Which empty orbitals to use in a restricted T2′ condition

Example 1: chloramine with the three bonds at N each 32° out of plane, in 6-31G*

Chloramine (ClH₂N, SMILES NCl), with the three bonds at N each 32° out of plane. Its nuclei are fixed at these points, in Å:
N 1.001 0.543 0
Cl −0.573 −0.219 0
H3 1.364 −0.038 0.751
H4 1.364 −0.038 −0.751
We keep 14 electrons in 30 localized RHF/6-31G* orbitals, and freeze 12 core electrons. Filled in Hartree–Fock: 1 = sp(N), 2 = σ(N–Cl), 3 = σ(N–H3), 4 = σ(N–H4), 5 = s(Cl), 6 = pz(Cl), 7 = p(Cl). Empty: 8 = σ*(N–Cl), 9 = σ*(N–H3), 10 = σ*(N–H4). Outer (empty, and beyond the valence shells): 11–19 = s, px, py, pz, dxy, dyz, dz², dxz, dx²−y² on N; 20–28 = s, px, py, pz, dxy, dyz, dz², dxz, dx²−y² on Cl; 29 = s on H3; 30 = s on H4.

H is the Hamiltonian in these orbitals, defined by its integrals rounded to doubles, and E₀ is its lowest singlet energy, in this finite basis and not the continuum. Energies are in millihartree, measured from the Hartree–Fock energy, rounded to −515.02727 hartree. Hartree–Fock means the solution that our iterations reach, which need not be the lowest. Bounds are proved, rounding errors included, and other numbers are only computed. The bounds are rounded outwards, and the windows between them come from the printed numbers. A solve can stop short of its optimum, usually by under 0.1 millihartree, so two solves of the same program can differ slightly.

A lower bound L comes from a semidefinite program that writes H − L as a sum of squares, plus terms that vanish at this electron number and spin. The P, Q and G conditions supply the squares O†O in which O is a sum of terms a_p a_q (P), of terms a†_p a†_q (Q), or of terms a†_p a_q and a constant (G). The T2′ condition supplies (C + u)†(C + u) + (C + v)(C + v)†, whose three-body parts cancel. Here C is a sum of cubic terms a†_p a_q a_r, and u and v are sums of single annihilators. We use the doublet part of T2′, in which C has spin ½ and is a sum of terms E_pq a_r, where E_pq = a†_p↑ a_q↑ + a†_p↓ a_q↓. The dual program minimizes the energy over one- and two-electron density matrices that give the vanishing terms a zero mean and no allowed square a negative one. No real state need have these relaxed density matrices. A square's mean is a quadratic form in its coefficients, so each condition says that this form's matrix has no negative eigenvalue. To write it, we normal-order the terms with respect to Hartree–Fock, and count distinct products of spin-orbital operators as orthonormal.

An upper bound comes from a trial state, for which we try two or more choices of orbitals and starting point, suggested by a rough solve with T2′, and keep the most promising. Apart from the bound, we compute the state's second-order perturbation correction, from a random sample of its terms if there are too many to sum.

A selected-CI trial state of about 2 million determinants in localized orbitals gives E₀ ≤ −324.5, and second-order perturbation theory would lower its energy by 3.2. P, Q and G give E₀ ≥ −427.2, so the window between the bounds is 102.7 wide.

The whole T2′ matrix has rows for 30³ = 27000 index triples pqr. To keep it small, we allow only the triples with all three indices among the 7 occupied orbitals and k of the 23 empty ones, with any u and v. Rotating the empty orbitals among themselves changes neither E₀ nor the bound from P, Q and G, but it does change this restricted bound. So we compare several ways to choose and order them. For each we list the first few by their main components, with their Fock energies and their occupations in the trial state, which has 0.255 electrons in all the empty orbitals. Then for each k we give the share of those electrons that the k orbitals hold, from their unrounded occupations, and the lowest and fifth-lowest eigenvalues of the restricted matrix at the relaxed density matrices of P, Q and G. These are in thousandths. A negative eigenvalue is a violation, and any above −0.05 is shown as 0.

Canonical orbitals diagonalize the spin-averaged Fock matrix, lowest first.
number | main components | Fock energy | occupation
1 | 0.83 σ*(N–Cl) + 0.27 σ*(N–H3) + 0.27 σ*(N–H4) | 143 | 0.044
2 | 0.52 σ*(N–H3) + 0.52 σ*(N–H4) − 0.45 σ*(N–Cl) | 229 | 0.025
3 | 0.58 σ*(N–H4) − 0.58 σ*(N–H3) − 0.37 outer s(H4) | 276 | 0.018
4 | 0.92 outer s(Cl) − 0.30 outer px(Cl) | 584 | 0.009
5 | 0.71 outer px(Cl) + 0.49 outer py(Cl) | 609 | 0.011
6 | 0.85 outer py(Cl) − 0.50 outer px(Cl) | 642 | 0.011
7 | 0.99 outer pz(Cl) | 646 | 0.011
8 | 0.64 outer pz(N) + 0.39 outer s(H3) − 0.39 outer s(H4) | 823 | 0.009
Restricted to the first k of these:
k | triples | share of the electrons | lowest eigenvalue | fifth | E₀ ≥ | gain
4 | 1331 | 37% | −8.1 | −4.2 | −425.0 | 2.2
8 | 3375 | 54% | −11.5 | −7.0 | −419.3 | 7.9
12 | 6859 | 74% | −16.8 | −11.8 | −407.0 | 20.2
16 | 12167 | 89% | −25.6 | −17.6 | −380.1 | 47.1
20 | 19683 | 97% | −31.2 | −21.1 | −350.7 | 76.5

Localized orbitals are those listed above, valence before outer, and then by falling occupation in the trial state.
number | main components | Fock energy | occupation
1 | σ*(N–Cl) | 238 | 0.063
2 | σ*(N–H3) | 542 | 0.026
3 | σ*(N–H4) | 542 | 0.026
4 | outer dyz(Cl) | 1154 | 0.012
5 | outer dz²(Cl) | 1197 | 0.012
6 | outer dxz(Cl) | 1172 | 0.011
7 | outer py(N) | 1054 | 0.011
8 | outer dx²−y²(Cl) | 1233 | 0.011
Restricted to the first k of these:
k | triples | share of the electrons | lowest eigenvalue | fifth | E₀ ≥ | gain
4 | 1331 | 50% | −9.4 | −6.9 | −423.0 | 4.2
8 | 3375 | 67% | −15.3 | −10.8 | −411.5 | 15.7
12 | 6859 | 82% | −24.6 | −15.5 | −388.4 | 38.8
16 | 12167 | 90% | −27.7 | −18.4 | −369.4 | 57.8
20 | 19683 | 97% | −30.9 | −21.6 | −344.9 | 82.3

MP2 natural orbitals diagonalize the density matrix of MP2's double excitations, most occupied first.
number | main components | Fock energy | occupation
1 | 0.98 σ*(N–Cl) | 276 | 0.064
2 | 0.67 σ*(N–H3) − 0.67 σ*(N–H4) − 0.29 outer pz(N) | 650 | 0.029
3 | 0.58 outer py(N) + 0.51 σ*(N–H4) + 0.51 σ*(N–H3) | 757 | 0.024
4 | 0.43 σ*(N–H4) + 0.43 σ*(N–H3) + 0.38 outer dx²−y²(Cl) | 867 | 0.016
5 | 0.68 outer dxz(Cl) + 0.38 outer dyz(Cl) − 0.36 outer dxz(N) | 953 | 0.013
6 | 0.62 outer dx²−y²(Cl) + 0.33 outer dxy(N) − 0.32 outer dz²(Cl) | 963 | 0.012
7 | 0.87 outer dyz(Cl) − 0.48 outer dxz(Cl) | 1134 | 0.012
8 | 0.87 outer dz²(Cl) + 0.38 outer dxy(Cl) + 0.30 outer dx²−y²(Cl) | 1140 | 0.012
Restricted to the first k of these:
k | triples | share of the electrons | lowest eigenvalue | fifth | E₀ ≥ | gain
4 | 1331 | 52% | −9.5 | −6.9 | −422.5 | 4.7
8 | 3375 | 72% | −17.2 | −11.9 | −408.9 | 18.3
12 | 6859 | 87% | −24.5 | −17.0 | −386.5 | 40.7
16 | 12167 | 95% | −29.1 | −20.1 | −362.1 | 65.1
20 | 19683 | 99% | −32.7 | −23.4 | −338.4 | 88.8

Excess orbitals diagonalize the relaxed density matrix of P, Q and G minus the trial state's, largest first.
number | main components | Fock energy | occupation
1 | 0.99 σ*(N–Cl) | 205 | 0.063
2 | 0.68 σ*(N–H4) − 0.68 σ*(N–H3) | 467 | 0.027
3 | 0.67 σ*(N–H3) + 0.66 σ*(N–H4) | 404 | 0.022
4 | 0.73 outer dx²−y²(Cl) − 0.45 outer dxy(Cl) − 0.33 outer py(N) | 975 | 0.014
5 | 0.79 outer dxz(Cl) + 0.32 outer pz(N) + 0.31 outer dyz(Cl) | 971 | 0.013
6 | 0.63 outer dxy(Cl) − 0.44 outer s(Cl) − 0.28 outer py(Cl) | 806 | 0.011
7 | 0.85 outer dz²(Cl) + 0.35 outer dxy(Cl) + 0.32 outer dx²−y²(Cl) | 1123 | 0.012
8 | 0.88 outer dyz(Cl) − 0.31 outer dxz(Cl) | 1107 | 0.013
Restricted to the first k of these:
k | triples | share of the electrons | lowest eigenvalue | fifth | E₀ ≥ | gain
4 | 1331 | 49% | −10.5 | −6.9 | −422.4 | 4.8
8 | 3375 | 69% | −17.6 | −12.3 | −406.9 | 20.3
12 | 6859 | 83% | −25.1 | −17.9 | −386.9 | 40.3
16 | 12167 | 92% | −30.2 | −20.7 | −365.6 | 61.6
20 | 19683 | 98% | −32.7 | −23.0 | −343.8 | 83.4

All triples give E₀ ≥ −330.6, a window of 6.1, which is a gain of 96.6. As shares of that gain:
k | share of the triples | best orbitals | worst
4 | 4.9% | excess, 5.0% | canonical, 2.3%
8 | 12% | excess, 21% | canonical, 8.2%
12 | 25% | MP2 natural, 42% | canonical, 21%
16 | 45% | MP2 natural, 67% | canonical, 49%
20 | 73% | MP2 natural, 92% | canonical, 79%

Example 2: ammonia oxide, in 6-31G*

The definitions and methods carry over from above, with every symbol now referring to this example.

Ammonia oxide (H₃NO, SMILES [NH3+][O-]). Its nuclei are fixed at these points, in Å:
N 0 0.535 0
O 0 −0.811 0
H3 0.486 0.913 0.841
H4 −0.971 0.913 0
H5 0.486 0.913 −0.841
We keep 14 electrons in 32 localized RHF/6-31G* orbitals, and freeze 4 core electrons. Filled in Hartree–Fock: 1 = σ(N–O), 2 = σ(N–H3), 3 = σ(N–H4), 4 = σ(N–H5), 5 = s(O), 6 = px(O), 7 = pz(O). Empty: 8 = σ*(N–O), 9 = σ*(N–H3), 10 = σ*(N–H4), 11 = σ*(N–H5). Outer (empty, and beyond the valence shells): 12–20 = s, px, py, pz, dxy, dyz, dz², dxz, dx²−y² on N; 21–29 = s, px, py, pz, dxy, dyz, dz², dxz, dx²−y² on O; 30 = s on H3; 31 = s on H4; 32 = s on H5.

Energies are in millihartree, measured from the Hartree–Fock energy, rounded to −130.92916 hartree.

A selected-CI trial state of about 500,000 determinants in localized orbitals gives E₀ ≤ −361.0, and second-order perturbation theory would lower its energy by 8.1. P, Q and G give E₀ ≥ −478.0, so the window between the bounds is 117.0 wide.

The whole T2′ matrix has rows for 32³ = 32768 index triples pqr. To keep it small, we allow only the triples with at least two indices among the 7 occupied orbitals and k of the 25 empty ones, with any u and v. Rotating the empty orbitals among themselves changes neither E₀ nor the bound from P, Q and G, but it does change this restricted bound. So we compare several ways to choose and order them. For each we list the first few by their main components, with their Fock energies and their occupations in the trial state, which has 0.228 electrons in all the empty orbitals.

Canonical orbitals diagonalize the spin-averaged Fock matrix, lowest first.
number | main components | Fock energy | occupation
1 | 0.49 σ*(N–H5) + 0.49 σ*(N–H3) + 0.49 σ*(N–H4) | 171 | 0.014
2 | 0.58 σ*(N–H5) − 0.58 σ*(N–H3) − 0.38 outer s(H5) | 255 | 0.018
3 | 0.67 σ*(N–H4) − 0.44 outer s(H4) − 0.33 σ*(N–H3) | 255 | 0.018
4 | 0.81 σ*(N–O) − 0.50 outer py(N) | 404 | 0.027
5 | 0.79 outer py(N) + 0.54 σ*(N–O) | 835 | 0.019
6 | 0.62 outer pz(N) + 0.43 outer s(H3) − 0.43 outer s(H5) | 907 | 0.009
Restricted to the first k of these:
k | triples | share of the electrons | lowest eigenvalue | fifth | E₀ ≥ | gain
2 | 6318 | 14% | −19.3 | −11.6 | −415.0 | 63.0
5 | 10368 | 42% | −21.5 | −17.5 | −393.8 | 84.2
8 | 14850 | 55% | −24.2 | −20.6 | −386.5 | 91.5
11 | 19440 | 69% | −25.6 | −22.6 | −381.1 | 96.9
13 | 22400 | 81% | −26.2 | −22.8 | −378.2 | 99.8

Localized orbitals are those listed above, valence before outer, and then by falling occupation in the trial state.
number | main components | Fock energy | occupation
1 | σ*(N–O) | 584 | 0.043
2 | σ*(N–H4) | 497 | 0.027
3 | σ*(N–H5) | 497 | 0.027
4 | σ*(N–H3) | 497 | 0.027
5 | outer px(O) | 1354 | 0.015
6 | outer pz(O) | 1354 | 0.015
Restricted to the first k of these:
k | triples | share of the electrons | lowest eigenvalue | fifth | E₀ ≥ | gain
2 | 6318 | 31% | −20.0 | −14.9 | −406.0 | 72.0
5 | 10368 | 61% | −21.8 | −19.9 | −389.7 | 88.3
8 | 14850 | 73% | −22.4 | −20.5 | −384.5 | 93.5
11 | 19440 | 79% | −24.5 | −21.1 | −381.4 | 96.6
13 | 22400 | 83% | −25.7 | −21.8 | −379.6 | 98.4

Exchange orbitals diagonalize the exchange operator of the occupied orbitals that aren't frozen, largest first.
number | main components | Fock energy | occupation
1 | 0.97 σ*(N–O) | 682 | 0.044
2 | 0.53 σ*(N–H5) − 0.53 σ*(N–H3) + 0.40 outer dyz(N) | 1016 | 0.026
3 | 0.61 σ*(N–H4) + 0.40 outer dxy(N) − 0.38 outer px(O) | 1017 | 0.026
4 | 0.48 σ*(N–H4) + 0.48 σ*(N–H5) + 0.48 σ*(N–H3) | 948 | 0.019
5 | 0.85 outer dz²(O) − 0.49 outer dx²−y²(O) | 2159 | 0.005
6 | 0.98 outer dxz(O) | 2159 | 0.005
Restricted to the first k of these:
k | triples | share of the electrons | lowest eigenvalue | fifth | E₀ ≥ | gain
2 | 6318 | 30% | −19.7 | −13.0 | −406.2 | 71.8
5 | 10368 | 52% | −21.6 | −18.2 | −392.6 | 85.4
8 | 14850 | 64% | −23.8 | −21.2 | −385.7 | 92.3
11 | 19440 | 74% | −26.1 | −22.4 | −380.2 | 97.8
13 | 22400 | 82% | −27.3 | −22.7 | −376.7 | 101.3

Relaxed natural orbitals diagonalize the relaxed density matrix of P, Q and G, most occupied first.
number | main components | Fock energy | occupation
1 | 0.99 σ*(N–O) | 589 | 0.044
2 | 0.69 σ*(N–H3) − 0.69 σ*(N–H5) | 534 | 0.031
3 | 0.79 σ*(N–H4) − 0.40 σ*(N–H5) − 0.40 σ*(N–H3) | 534 | 0.031
4 | 0.57 σ*(N–H4) + 0.57 σ*(N–H5) + 0.57 σ*(N–H3) | 466 | 0.023
5 | 0.84 outer px(O) + 0.39 outer px(N) | 1202 | 0.015
6 | 0.84 outer pz(O) + 0.39 outer pz(N) | 1202 | 0.015
Restricted to the first k of these:
k | triples | share of the electrons | lowest eigenvalue | fifth | E₀ ≥ | gain
2 | 6318 | 33% | −19.9 | −14.8 | −405.6 | 72.4
5 | 10368 | 63% | −22.3 | −20.3 | −389.2 | 88.8
8 | 14850 | 77% | −24.0 | −22.0 | −382.3 | 95.7
11 | 19440 | 85% | −26.8 | −22.9 | −377.4 | 100.6
13 | 22400 | 90% | −27.9 | −23.2 | −375.4 | 102.6

All triples give E₀ ≥ −371.7, a window of 10.7, which is a gain of 106.3. As shares of that gain:
k | share of the triples | best orbitals | worst
2 | 19% | relaxed natural, 68% | canonical, 59%
5 | 32% | relaxed natural, 84% | canonical, 79%
8 | 45% | relaxed natural, 90% | canonical, 86%
11 | 59% | relaxed natural, 95% | localized, 91%
13 | 68% | relaxed natural, 97% | localized, 93%

Example 3: the anion H₂NO⁻ (SMILES [NH-]O) with its N–O bond stretched to 1.75 Å, in 6-31G*

The definitions and methods carry over from above, with every symbol now referring to this example.

The anion H₂NO⁻ (SMILES [NH-]O), with its N–O bond stretched from 1.51 to 1.75 Å. Its nuclei are fixed at these points, in Å:
N 0.053 0.163 −0.914
O 0.082 −0.115 0.813
H3 −0.428 −0.702 −1.259
H4 −0.602 0.48 1.152
We keep 14 electrons in 30 localized RHF/6-31G* orbitals, and freeze 4 core electrons. Filled in Hartree–Fock: 1 = sp(N), 2 = p(N), 3 = σ(N–O), 4 = σ(N–H3), 5 = sp(O), 6 = p(O), 7 = σ(O–H4). Empty: 8 = σ*(N–O), 9 = σ*(N–H3), 10 = σ*(O–H4). Outer (empty, and beyond the valence shells): 11–19 = s, px, py, pz, dxy, dyz, dz², dxz, dx²−y² on N; 20–28 = s, px, py, pz, dxy, dyz, dz², dxz, dx²−y² on O; 29 = s on H3; 30 = s on H4.

Energies are in millihartree, measured from the Hartree–Fock energy, rounded to −130.27575 hartree.

A selected-CI trial state of about 1 million determinants in localized orbitals gives E₀ ≤ −371.9, and second-order perturbation theory would lower its energy by 5.4. P, Q and G give E₀ ≥ −477.6, so the window between the bounds is 105.7 wide.

The whole T2′ matrix has rows for 30³ = 27000 index triples pqr. To keep it small, we allow only the triples with at least two indices among the 7 occupied orbitals and k of the 23 empty ones, with any u and v. Rotating the empty orbitals among themselves changes neither E₀ nor the bound from P, Q and G, but it does change this restricted bound. So we compare several ways to choose and order them. For each we list the first few by their main components, with their Fock energies and their occupations in the trial state, which has 0.286 electrons in all the empty orbitals.

Canonical orbitals diagonalize the spin-averaged Fock matrix, lowest first.
number | main components | Fock energy | occupation
1 | 0.67 σ*(N–O) − 0.57 σ*(O–H4) + 0.38 outer s(H4) | 467 | 0.052
2 | 0.65 σ*(N–H3) − 0.45 outer s(H3) + 0.41 σ*(O–H4) | 498 | 0.027
3 | 0.64 σ*(N–O) − 0.43 σ*(N–H3) + 0.40 σ*(O–H4) | 564 | 0.049
4 | 0.59 outer pz(N) − 0.51 outer s(H3) + 0.34 outer px(N) | 1252 | 0.011
5 | 0.68 outer px(N) − 0.59 outer py(N) − 0.25 outer s(H4) | 1254 | 0.019
6 | 0.57 outer py(N) + 0.51 outer px(N) − 0.43 outer pz(N) | 1281 | 0.015
Restricted to the first k of these:
k | triples | share of the electrons | lowest eigenvalue | fifth | E₀ ≥ | gain
3 | 7000 | 45% | −26.2 | −14.0 | −405.9 | 71.7
5 | 9504 | 55% | −28.5 | −15.2 | −400.0 | 77.6
8 | 13500 | 69% | −30.8 | −18.3 | −393.2 | 84.4
10 | 16184 | 78% | −32.2 | −19.7 | −389.2 | 88.4
13 | 20000 | 87% | −33.8 | −20.7 | −386.4 | 91.2

Exchange orbitals diagonalize the exchange operator of the occupied orbitals that aren't frozen, largest first.
number | main components | Fock energy | occupation
1 | 0.93 σ*(N–O) − 0.28 outer pz(O) | 777 | 0.090
2 | 0.87 σ*(O–H4) + 0.29 outer dxy(O) | 1312 | 0.028
3 | 0.84 σ*(N–H3) − 0.36 outer dxy(N) | 1339 | 0.026
4 | 0.71 outer dx²−y²(O) + 0.39 outer dxz(O) − 0.35 outer px(O) | 2091 | 0.010
5 | 0.59 outer dxz(O) − 0.40 outer dyz(O) − 0.40 outer dxy(O) | 2092 | 0.009
6 | 0.64 outer dz²(O) − 0.43 outer dxy(O) − 0.38 outer dyz(O) | 2316 | 0.007
Restricted to the first k of these:
k | triples | share of the electrons | lowest eigenvalue | fifth | E₀ ≥ | gain
3 | 7000 | 50% | −27.4 | −14.0 | −405.0 | 72.6
5 | 9504 | 57% | −29.5 | −15.1 | −400.0 | 77.6
8 | 13500 | 63% | −31.8 | −17.4 | −395.7 | 81.9
10 | 16184 | 70% | −32.9 | −19.2 | −391.9 | 85.7
13 | 20000 | 79% | −34.2 | −21.3 | −387.2 | 90.4

Bare-core orbitals diagonalize the one-electron Hamiltonian in the field of just the nuclei and any frozen core, lowest first.
number | main components | Fock energy | occupation
1 | 0.94 σ*(N–O) | 785 | 0.088
2 | 0.88 σ*(O–H4) + 0.34 outer px(O) − 0.30 outer py(O) | 1246 | 0.030
3 | 0.63 σ*(N–H3) + 0.40 outer pz(O) + 0.30 outer py(N) | 1403 | 0.020
4 | 0.65 σ*(N–H3) − 0.42 outer pz(O) + 0.34 outer pz(N) | 1417 | 0.021
5 | 0.64 outer py(O) + 0.56 outer px(O) | 1538 | 0.016
6 | 0.42 outer dxz(O) − 0.41 outer px(O) − 0.36 outer dyz(O) | 1607 | 0.013
Restricted to the first k of these:
k | triples | share of the electrons | lowest eigenvalue | fifth | E₀ ≥ | gain
3 | 7000 | 48% | −27.2 | −14.0 | −405.0 | 72.6
5 | 9504 | 61% | −29.3 | −15.9 | −398.2 | 79.4
8 | 13500 | 71% | −33.0 | −18.2 | −391.9 | 85.7
10 | 16184 | 75% | −34.3 | −20.0 | −389.4 | 88.2
13 | 20000 | 85% | −35.3 | −21.7 | −385.3 | 92.3

The trial state's natural orbitals diagonalize its density matrix, most occupied first.
number | main components | Fock energy | occupation
1 | 0.99 σ*(N–O) | 586 | 0.095
2 | 0.96 σ*(N–H3) | 872 | 0.033
3 | 0.94 σ*(O–H4) | 980 | 0.032
4 | 0.83 outer px(N) − 0.35 outer py(N) + 0.34 outer px(O) | 1281 | 0.021
5 | 0.69 outer py(O) + 0.56 outer px(O) + 0.34 outer py(N) | 1427 | 0.019
6 | 0.51 outer s(N) + 0.50 outer s(O) − 0.41 outer py(O) | 1458 | 0.012
Restricted to the first k of these:
k | triples | share of the electrons | lowest eigenvalue | fifth | E₀ ≥ | gain
3 | 7000 | 56% | −28.1 | −14.5 | −403.6 | 74.0
5 | 9504 | 70% | −29.9 | −16.5 | −396.6 | 81.0
8 | 13500 | 81% | −32.3 | −18.6 | −390.8 | 86.8
10 | 16184 | 86% | −34.0 | −20.1 | −387.6 | 90.0
13 | 20000 | 91% | −35.9 | −21.4 | −384.4 | 93.2

All triples give E₀ ≥ −380.6, a window of 8.7, which is a gain of 97.0. As shares of that gain:
k | share of the triples | best orbitals | worst
3 | 26% | the trial state's natural, 76% | canonical, 74%
5 | 35% | the trial state's natural, 84% | canonical and exchange, 80%
8 | 50% | the trial state's natural, 89% | exchange, 84%
10 | 60% | the trial state's natural, 93% | exchange, 88%
13 | 74% | the trial state's natural, 96% | exchange, 93%